Moment hierarchy for the mixed-spin (2, 1/2) Heisenberg model on a modulated triangular lattice, J = (0.5, 0.6, 1)

Spins 2 (A sites) and 1/2 (B sites) sit on an infinite triangular lattice with a periodic pattern of couplings. Its 2D cell has four sites (A1 to A3, B), and B(1,−1) is B shifted by (1,−1) cells. Each cell's twelve bonds form three symmetry classes:
class 1, J₁ = 0.5: A1–B, A2–B(1,−1), A3–B (making three-arm stars)
class 2, J₂ = 0.6: A1–A2, A1–A2(0,1), A1–A3(1,0), A1–A3(0,1), A2–A3, A2–A3(1,0) (making a connected net)
class 3, J₃ = 1: A1–B(1,0), A2–B, A3–B(0,−1) (making three-arm stars)
H = Σ J Sᵢ·Sⱼ counts each bond once, with ħ = 1. Bound the ground-state energy per site, e.

Bounds and proved ranges are rounded outwards (lower ends down, upper ends up). Gaps and percentages come from the printed numbers.

Let c₁, c₂, c₃ be the means of ⟨S·S⟩ over each class. Then e = 0.375 c₁ + 0.9 c₂ + 0.75 c₃. Adding angular momenta shows 3c₃ ≥ −7/2 on a three-arm star (B, A2, A1(−1,0), A3(0,1)), c₁ + 3c₃ ≥ −9/2 on a four-arm star (B, A1, A2, A1(−1,0), A3(0,1)) and c₁ + 3c₂ + c₃ ≥ −10 on a braced square (A1, A2, B, A3(1,0)). Multiplying by 0.075, 0.075 and 0.3 and summing gives e ≥ −3.6000.

Any state bounds e from above. These repeat a unit along the given cell vectors, perhaps with commuting or disjoint gates on top, so that interval arithmetic can evaluate them on the infinite lattice.
optimized unit | repeated by | e ≤
twelve unentangled spins | (1,1) (1,−2) | −2.4495
twelve spins with 36 commuting gates exp(−iθSᶻSᶻ), one a bond, in local axes | (1,1) (1,−2) | −2.7262
three 8-site clusters | (3,−3) (1,1) | −2.6426
three 8-site clusters joined by one 3-site and nine 2-site gates | (3,−3) (1,1) | −2.7104

The matrix ⟨P†Q⟩ over any list of operators is positive semidefinite in every state. A ground state averaged over symmetries keeps its energy, so entries can be equated under translations and 6 point operations, and many vanish or coincide by spin symmetries and time reversal. Optimizing over the remaining entries, or moments, is a semidefinite program, whose dual certificate is verified in interval arithmetic. Lists are centred on A1 and B, with 1 included, and reach is the sum of an operator's sites' distances from the centre, in bonds. For example, with A1, B, A2 as sites 0 to 2, the matrix's real part, summed over components, includes
P \ Q | S₀ | S₁ | S₂ | iS₀×S₁ | iS₀×S₂
S₀ | 6 | c₁ | c₂ | −c₁ | −c₂
S₁ | c₁ | 3/4 | c₃ | c₁ | 0
S₂ | c₂ | c₃ | 6 | 0 | c₂
iS₀×S₁ | −c₁ | c₁ | 0 | 3 − (1/2)c₁ | 6c₃ − Re⟨(S₀·S₁)(S₀·S₂)⟩
iS₀×S₂ | −c₂ | 0 | c₂ | 6c₃ − Re⟨(S₀·S₁)(S₀·S₂)⟩ | 36 − c₂ − ⟨(S₀·S₂)²⟩

rung | operators added (how many at each centre) | moments | e ≥ | relative gap to −2.7262 | uncertified c₁, c₂, c₃ | seconds
1 | Sᵢ to reach 1 (7+7) | 9 | −4.0779 | 50% | −0.001, −3.00, −1.84 | <0.1
2 | Sᵢ to reach 3 (37+37) | 51 | −4.0779 | 50% | −0.001, −3.00, −1.84 | <0.1
3 | Sᵢ·Sⱼ on bonds to reach 3 (30+30) | 144 | −3.5605 | 31% | 0.00, −3.00, −1.15 | <0.1
4 | Sᵢ×Sⱼ on bonds to reach 4 (42+42) | 391 | −2.9978 | 10% | 0.04, −2.50, −1.01 | 0.2
5 | rank-2 SᵢSⱼ on bonds to reach 3 (30+30) | 391 | −2.9978 | 10% | 0.04, −2.50, −1.01 | 0.2
6 | products of spins two steps apart to reach 2 (63+63) | 999 | −2.9514 | 8.3% | 0.08, −2.50, −0.98 | 0.7
7 | three-spin products to reach 2 (60+60) | 1340 | −2.9243 | 7.3% | 0.07, −2.45, −0.99 | 1
8 | Sᵢ·Sⱼ on bonds to reach 6 (90+90); Sᵢ×Sⱼ on bonds to reach 6 (90+90); rank-2 SᵢSⱼ on bonds to reach 6 (90+90); three-spin products to reach 3 (156+156) | 4449 | −2.8988 | 6.3% | 0.07, −2.42, −0.99 | 27
Rank 2 is the symmetric traceless part of the tensor product, and pairs two steps apart get all three products. Three-spin products live on connected triples, as Sᵢ(Sⱼ·Sₖ) and Sᵢ·(Sⱼ×Sₖ). The levels of a braced square require c₁ + 3c₂ + c₃ ≥ −10, but rungs 1, 2 and 3 have −10.84, −10.84 and −10.15. Rung 4 has −8.47.

Starting from rung 7's −2.9243, each group of operators is either dropped or extended by one shell, and the extensions' gains were used to choose rung 8:
operators | e ≥ if dropped | next reach (how many) | moments | e ≥ if extended
Sᵢ | −2.9887 | 4 (61+61) | 1923 | −2.9205
Sᵢ·Sⱼ on bonds | −2.9430 | 4 (42+42) | 1447 | −2.9235
Sᵢ×Sⱼ on bonds | −2.9756 | 5 (72+72) | 1872 | −2.9143
rank-2 SᵢSⱼ on bonds | −2.9243 | 4 (42+42) | 1447 | −2.9243
products of spins two steps apart | −2.9579 | 3 (135+135) | 2043 | −2.9186
three-spin products | −2.9514 | 3 (156+156) | 3077 | −2.9074
Dropping Sᵢ costs most, 0.0644 or 33% of that rung's gap. Of the extensions that were run, that of three-spin products gains most, 0.0169 or 8.5% of that rung's gap. Adding Sᵢ·Sⱼ on bonds gained 0.5174 at first, but only 0.0187 of that is lost by dropping them now.

Rung 8 raises the −3.6000 worked out above to −2.8988, with a separate certificate that isn't printed. So −2.8988 ≤ e ≤ −2.7262, which is 0.2767 to 0.4493 below the unentangled state's −2.4495. Minimizing and maximizing a mean under rung 7 and e ≤ −2.7262 bounds it too.
symmetry-averaged mean | rung 8, uncertified | best trial state | proved range
c₁ | 0.065 | 0.035 | −0.739 to 0.737
c₂ | −2.424 | −2.222 | −2.532 to −2.152
c₃ | −0.989 | −0.986 | −1.164 to −0.314
S·S on A1–A3 (2 steps) | 3.164 | not run | −0.494 to 3.989 (valid, but the solve stopped short)
S·S on A1–A2(1,0) (2 steps) | 3.267 | not run | −0.005 to 3.998
S·S on A1–A2(−1,0) (3 steps) | −1.670 | not run | −2.546 to 2.612
S·S on A1–B(0,−1) (3 steps) | −0.689 | not run | not run
S·S on A1–A1(1,1) (4 steps) | 3.199 | not run | not run

At other values of J₂, rung 7 and a state with commuting gates, its repeating unit and angles chosen afresh for each row, give these bounds, beside the rung's uncertified means:
J₂ | e ≥ | e ≤ | relative gap | c₁ | c₂ | c₃ | S·S on A1–A3
0 | −1.2271 | −1.2260 | 0.090% | −1.01 | 3.97 | −1.13 | 3.96
0.2 | −1.4681 | −1.4044 | 4.5% | 0.03 | −2.38 | −1.02 | 3.60
0.4 | −2.1911 | −2.0616 | 6.3% | 0.05 | −2.43 | −1.00 | 3.34
0.8 | −3.6630 | −3.3942 | 7.9% | 0.08 | −2.47 | −0.97 | 2.97
1 | −4.4052 | −4.0643 | 8.4% | 0.09 | −2.48 | −0.96 | 2.85
1.4 | −5.8963 | −5.4081 | 9.0% | 0.10 | −2.49 | −0.94 | 2.65